The Hartree–Fock weight in succinimide, from energy moments

Succinimide, C₄H₅NO₂, has the SMILES O=C1CCC(=O)N1, whose order numbers its heavy atoms. Its heavy atoms are held planar, with these (x, y, z) in Å and their images under x → −x and y → −y: O1 (0, −2.30, 1.07), C2 (0, −1.18, 0.61), C3 (0, −0.77, −0.86), N7 (0, 0, 1.36), H on C3 (0.88, −1.21, −1.35). The other hydrogens lie on the outer bisectors, with N–H = 1.01 Å. π means odd in x. Ĥ is the Coulomb Hamiltonian of 8 of its 10 valence π electrons (44 electrons in all are frozen) in 8 orbitals: π₂² π₃² π₄² π₅² of Hartree–Fock (RHF) in cc-pVDZ, and the 4 virtual π combinations closest to the STO-3G space. Its rounded integrals define a finite-basis problem, not the continuum one. Energies are in mEh, with totals counted from E(RHF) = −358.630 Eh. The Fock levels are π₂ −582, π₃ −582, π₄ −499 (27% on H), π₅ −430 (47% on N7), π₆ 209 (32% each on C2 and C5), π₇ 286 (27% each on C2 and C5), π₈ 534 (51% on H) and π₉ 705 (45% on H). Percentages are uncertified weights of orbitals on atoms (all H together) and, below, of vectors in excitations i → a of the RHF determinant (only the largest are listed).

ψ is the lowest of 900 ¹A₁ states (in C₂v), with energy E₀. Bound w = |⟨Φ|ψ⟩|², for the RHF determinant Φ, from its Lanczos coefficients a_k (diagonal) and b_k, which encode its energy moments, and a sharp floor under the second level. Bounds are rounded outwards. Widths are taken from the printed bounds; other table entries, intermediate steps and diagnostics use unrounded values.

As exceptions, (V/D)², the share of the variance and the share of the slack come from the printed numbers.

The second ¹A₁ level (74% π₅ → π₇), rounded down, is β = 417. A verified Cholesky factorization of Ĥ − β plus a rank-one term proves that only ψ lies below it (this step needs the whole matrix, and is not timed below). So w is Φ's whole weight below 417. These are the heaviest excitations in ψ, each with the norm V and mean energy D of its part of ĤΦ, and the first-order weight (V/D)² (all uncertified):
excitation | coupling V | energy D | (V/D)² | weight in ψ
π₄ π₅ → π₆ π₇ | 67 | 1177 | 0.0032 | 0.0060
π₃ π₅ → π₆ π₇ | 59 | 1213 | 0.0024 | 0.0043
π₅² → π₇² | 63 | 985 | 0.0041 | 0.0039
π₅² → π₆² | 52 | 878 | 0.0035 | 0.0034
π₂ π₄ → π₆ π₇ | 56 | 1367 | 0.0017 | 0.0031

Their V² make up 35% of the variance, b₁² = 224.89². With a₁ = 0, Cantelli's inequality gives w ≥ 417²/(417² + 224.89²) ≈ 0.774. Next, a₂ = 1225.04, so the Ritz values are 612.52 ∓ √(612.52² + 224.89²) = −39.98 and 1265.02. As E₀ is below the first, averaging (Ĥ − 1265.02)² in Φ gives w ≤ (224.89² + 1265.02²)/1305.00² ≈ 0.970 (Gauss). For the other side, the pivots of the Lanczos matrix minus β start from d₁ = −417, with d₂ = 1225.04 − 417 + 224.89²/417 = 929.3. Closing the chain with a* = β + b₂²/d₂ = 417 + 482.36²/929.3 = 667.4 makes β an eigenvalue, with the levels −53, 417 and 1528.4 (Gauss–Radau) and the lowest eigenvector (1, −0.2355, 0.1577). No spectrum with these moments has less weight below β (Chebyshev–Markov–Stieltjes), so w ≥ 1/(1 + 0.2355² + 0.1577²) ≈ 0.925.

Repeating this for 8 steps (2 ms to find a_k and b_k), the lowest levels also enclose E₀ (Lehmann, Ritz). The last column uses the uncertified w = 0.95420:
k | a_k | b_k | d_k | a* | E₀ ≥ | E₀ ≤ | w ≥ | w ≤ | width/(1 − w)
1 | 0 | 225 | −417 | 296 | −121.3 | 0 | 0.774 | 1 | 4.9
2 | 1225 | 482 | 929 | 667 | −53.0 | −39.9 | 0.925 | 0.970 | 0.98
3 | 1771 | 797 | 1104 | 992 | −46.9 | −44.3 | 0.948 | 0.961 | 0.28
4 | 2201 | 1081 | 1209 | 1383 | −45.92 | −45.21 | 0.9529 | 0.9571 | 0.092
5 | 2318 | 1267 | 935 | 2134 | −45.78 | −45.53 | 0.9537 | 0.9555 | 0.039
6 | 3019 | 1159 | 884 | 1935 | −45.744 | −45.678 | 0.95400 | 0.95455 | 0.012
7 | 3394 | 1368 | 1459 | 1700 | −45.730 | −45.710 | 0.95412 | 0.95431 | 0.0041
8 | 3291 | 1367 | 1591 | 1592 | −45.7237 | −45.7178 | 0.954172 | 0.954234 | 0.0014

At k = 3, 48% of the slack is in the lower bound, whose spectrum puts 0.024 at 417. The true second level has 0.00070, and the heaviest excited levels have 0.0076 at 434 (69% π₄ → π₆), 0.0083 at 987 (18% π₃ π₅ → π₆ π₇) and 0.0071 at 994 (34% π₃ → π₉), uncertified. Lowering β to 186 or 47 would leave w ≥ 0.923 or 0.798. Knowing E₀ = −45.72 would give Eckart's w ≥ 417/462.72 ≈ 0.901, and Gordon's w ≤ 1/(1 + (45.72/224.89)²) ≈ 0.961, and then [0.9492, 0.9559] at k = 2, [0.9534, 0.9548] at k = 3 and [0.95404, 0.95434] at k = 4.